Onsager's bound for 100 ions in an anisotropic harmonic trap

100 classical point ions move in three dimensions, each of charge q = 1. A pair at distance r has the energy qq′/r, and the trap gives each particle (x² + 4y² + 16z²)/2. Enclose the lowest energy E₀.

Bounds are rounded outwards (lower ones down, upper ones up), and the balanced spring constants down. Gaps come from the printed bounds.

Onsager's idea is to smear each charge over a ball of radius a. By Newton's theorem that can only lower the repulsions, and it adds the self-energy 3q²/(5a). The result is a charged fluid, whose energy is convex in its density, so it can't lie below the fluid's equilibrium.

The fluid. A uniform ellipsoid with charge Q = 100 cancels the trap if its semi-axes have the product 3Q/21 = 100/7 and its depolarizing factors are 1/21, 4/21 and 16/21. The semi-axes X, Y, Z = 7.23502, 2.7282, 0.72375 balance spring constants of 0.99999, 3.99999, 15.99988, just below the true ones, which keeps the bound valid. Its energy is 0.9Q² R_F(X², Y², Z²) = 9000 × 0.30166227 ≈ 2714.960, with Carlson's elliptic integral.

Smearing also raises a particle's trap energy by (21/10)qa². The two costs are least at a³ = (1/7)q, when the ball has the fluid's density, and then total 0.9q²/a. So a = 0.5228, and with the unrounded a each particle costs 1.72164. Subtracting 172.164 gives E₀ ≥ 2542.79.

The best of 300 numerical descents gives 2542.79 ≤ E₀ ≤ 2546.76. Smearing adds 5.466 to each of its second moments Σqx², which the table compares with the fluid's.
axis | fluid's edge | farthest particle | fluid's moment | crystal's | smeared crystal's
x | 7.24 | 6.46 | 1047 | 1038 | 1043
y | 2.73 | 2.17 | 148.9 | 141.4 | 146.9
z | 0.72 | 0.36 | 10.48 | 5.855 | 11.32

Overlapping balls account for 10.9% of the gap (uncertified, from unrounded values): 304 pairs within 1.05, the closest at 0.79. The rest is the smeared crystal's energy above the fluid's. Relative to the correlation energy, 168.2, by which the crystal undercuts the 2714.960 of the fluid, the gap is 2.4%. Other shapes, each at its best size, do no better:
smearing | lower bound | gap
hollow spheres | 2534.1 | 7.5%
Gaussian clouds | 2536.95 | 5.8%

By the virial theorem the trap holds a third of E₀, so in any ground state its energy is between 847.59 and 848.92.